Bottom of the lowest band, from local energies, in a body-centred cubic lattice with space group I4₁32

A particle in the infinite continuum has H = −∇² + V, where

V = −2 C₁ − 0.8 C₂
C₁ = sin(x + y) + sin(x − y) + cyclic
C₂ = sin 3x sin 2y cos z − cos 3x sin y sin 2z + cyclic

Lengths are in units of a/2π and energies of (2πħ/a)²/2m, for a cube of side a. Reciprocal vectors G = (h, j, l) have integer entries with h + j + l even, and |G|² = h² + j² + l². Bound the least energy E₀, which is measured from V's mean. “+ cyclic” adds the two images, under x → y → z → x, of all the terms before it in its sum.

Bounds are rounded outwards (lower ones down, upper ones up). Percentages come from the printed numbers.

Term by term V ≥ −(2×6 + 0.8×6) = −16.8, and subdividing the cell proves V ≥ v = −8.41. To improve on E₀ ≥ −8.41, write H = (∇ + ∇S)†·(∇ + ∇S) + ε, with S real and periodic. Here ε = V + ∇²S − |∇S|² is the local energy of exp(−S). The first term is nonnegative and annihilates exp(−S), so min ε ≤ E₀ ≤ max ε (Barta).

Build S from C₁ and C₂. Each symmetrized wave C below has −∇²C = tC, so its coefficient in ∇Cᵢ·∇Cⱼ is that in CᵢCⱼ times (tᵢ + tⱼ − t)/2.

wave | t | size at most
C₁ | 2 | 6
C₂ | 14 | 6
C₃ = sin 2x cos y sin z + cyclic | 6 | 3
C₄ = cos(2x + 2y) + cos(2x − 2y) + cyclic | 8 | 6
C₅ = sin 3x cos y − cos 3x sin z + cyclic | 10 | 6
C₆ = sin 2x sin 2y sin 2z | 12 | 1
C₇ = cos 3x cos 2y sin z + sin 3x cos y cos 2z + cyclic | 14 | 6
C₈ = cos 4x + cos 4y + cos 4z | 16 | 3
C₉ = cos 4x sin y cos z + cyclic | 18 | 3
C₁₀ = sin(3x + 3y) + sin(3x − 3y) + cyclic | 18 | 6
C₁₁ = cos 4x cos 2y − cos 4x cos 2z + cyclic | 20 | 6
C₁₂ = cos 4x cos 2y cos 2z + cyclic | 24 | 3
C₁₃ = sin 4x cos 3y sin z + sin 4x cos y sin 3z + cyclic | 26 | 6
C₁₄ = cos 4x sin 3y cos z − cos 4x sin y cos 3z + cyclic | 26 | 6
C₁₅ = sin 5x sin 2y cos z + cos 5x sin y sin 2z + cyclic | 30 | 6
C₁₆ = cos(4x + 4y) + cos(4x − 4y) + cyclic | 32 | 6
C₁₇ = sin 6x cos y sin z + cyclic | 38 | 3
C₁₈ = cos 5x sin 3y sin 2z − sin 5x sin 2y cos 3z + cyclic | 38 | 6
C₁₉ = cos 6x cos 2y + cos 6x cos 2z + cyclic | 40 | 6
C₂₀ = sin 5x sin 4y cos z − cos 5x sin y sin 4z + cyclic | 42 | 6
C₂₁ = sin 6x cos 3y sin z − sin 6x cos y sin 3z + cyclic | 46 | 6
C₂₂ = cos 4x cos 4y cos 4z | 48 | 1
C₂₃ = sin 5x sin 4y cos 3z + cos 5x sin 3y sin 4z + cyclic | 50 | 6
C₂₄ = cos 6x cos 4y − cos 6x cos 4z + cyclic | 52 | 6
C₂₅ = sin 6x cos 3y sin 3z + cyclic | 54 | 3
C₂₆ = cos 5x sin 5y sin 2z + cyclic | 54 | 3
C₂₇ = cos 6x cos 4y cos 2z + cos 6x cos 2y cos 4z + cyclic | 56 | 6

C₁² = 3 + 4 C₃ − (1/2) C₄, so |∇C₁|² = 6 − 4 C₃ + C₄
C₁C₂ = (1/2) C₅ + 3 C₆ + C₇ − C₉ − (1/2) C₁₀ − (1/2) C₁₄, so ∇C₁·∇C₂ = (3/2) C₅ + 6 C₆ + C₇ + C₉ + (1/2) C₁₀ + (5/2) C₁₄
C₂² = 3/4 + (3/4) C₃ − (1/8) C₄ + (1/4) C₂ − (1/4) C₈ − (3/8) C₁₁ + (1/4) C₁₂ + (1/4) C₁₃ − (1/2) C₁₅ + (1/8) C₁₆ − (1/4) C₁₇ − (1/4) C₁₈ − (1/8) C₁₉ + (1/4) C₂₀ + (1/4) C₂₁ − (3/4) C₂₂ − (1/4) C₂₃ + (1/8) C₂₄ + (1/4) C₂₅ + (1/4) C₂₆ + (1/8) C₂₇, so |∇C₂|² = 21/2 + (33/4) C₃ − (5/4) C₄ + (7/4) C₂ − (3/2) C₈ − (3/2) C₁₁ + (1/2) C₁₂ + (1/4) C₁₃ + (1/2) C₁₅ − (1/4) C₁₆ + (5/4) C₁₇ + (5/4) C₁₈ + (3/4) C₁₉ − (7/4) C₂₀ − (9/4) C₂₁ + (15/2) C₂₂ + (11/4) C₂₃ − (3/2) C₂₄ − (13/4) C₂₅ − (13/4) C₂₆ − (7/4) C₂₇

For S = s₁C₁ + s₂C₂, ε has mean −6 s₁² − 10.5 s₂², and its terms include C₁ times −2 − 2 s₁ and C₂ times −0.8 − 14 s₂ − 1.75 s₂².

The coefficients −1 and −2/35 would make ∇²S cancel V. Tuned for a term-by-term estimate, S = −0.15 C₁ − 0.057 C₂ gives
ε = −0.1691145 − 1.7 C₁ − 0.00768575 C₂ + 0.06319575 C₃ − 0.01843875 C₄ − 0.02565 C₅ − 0.1026 C₆ − 0.0171 C₇ + 0.0048735 C₈ − 0.0171 C₉ − 0.00855 C₁₀ + 0.0048735 C₁₁ − 0.0016245 C₁₂ − 0.00081225 C₁₃ − 0.04275 C₁₄ − 0.0016245 C₁₅ + 0.00081225 C₁₆ − 0.00406125 C₁₇ − 0.00406125 C₁₈ − 0.00243675 C₁₉ + 0.00568575 C₂₀ + 0.00731025 C₂₁ − 0.0243675 C₂₂ − 0.00893475 C₂₃ + 0.0048735 C₂₄ + 0.01055925 C₂₅ + 0.01055925 C₂₆ + 0.00568575 C₂₇.
The waves add up to at most 11.667 in size, so E₀ ≥ −11.84, which is no better than v.

Tuned for the true minimum, S = −0.41 C₁ − 0.069 C₂ gives
ε = −1.0585905 − 1.18 C₁ + 0.15766825 C₂ + 0.63312175 C₃ − 0.16214875 C₄ − 0.08487 C₅ − 0.33948 C₆ − 0.05658 C₇ + 0.0071415 C₈ − 0.05658 C₉ − 0.02829 C₁₀ + 0.0071415 C₁₁ − 0.0023805 C₁₂ − 0.00119025 C₁₃ − 0.14145 C₁₄ − 0.0023805 C₁₅ + 0.00119025 C₁₆ − 0.00595125 C₁₇ − 0.00595125 C₁₈ − 0.00357075 C₁₉ + 0.00833175 C₂₀ + 0.01071225 C₂₁ − 0.0357075 C₂₂ − 0.01309275 C₂₃ + 0.0071415 C₂₄ + 0.01547325 C₂₅ + 0.01547325 C₂₆ + 0.00833175 C₂₇.
Subdivision proves −3.83 ≤ ε ≤ 4.1 everywhere.

Since min ε is concave in S, it can be maximized numerically, and then proved by subdivision. The listed waves join S in order of their terms' sizes in the last ε above. The shortfall is measured from the upper end of −3.1168 ≤ E₀ ≤ −3.1167, which Ritz's method and a Schur complement give in 521 fully symmetric functions (the ground state is positive, so it has that symmetry).

waves in S | rounded coefficients of C₁, C₂ | E₀ ≥ | relative shortfall | time
C₁ and C₂ | −0.41, −0.069 | −3.816 | 22% | 0.5 s
+ C₃, C₄ | −0.60, −0.058 | −3.406 | 9.3% | 0.5 s
+ C₅, C₆, C₁₄ | −0.59, −0.056 | −3.247 | 4.2% | 0.6 s
+ C₇, C₉, C₁₀, C₂₁, C₂₃ | −0.64, −0.055 | −3.202 | 2.7% | 0.96 s

Add one wave to C₁ and C₂ and optimize again, for six of the 25 others. C₃ with a rounded coefficient of −0.068 gives E₀ ≥ −3.768 (removing 6.9% of the shortfall), C₄ with −0.022 gives −3.452 (52%), C₅ with −0.017 gives −3.682 (19%), C₇ with −0.014 gives −3.696 (17%) and C₁₄ with −0.0075 gives −3.740 (11%). C₆ removes little or nothing.

Second-order perturbation theory gives −2²×3/2 − 0.8²×(3/4)/14 ≈ −6.034, which is provably too low, by about 94% of |E₀|.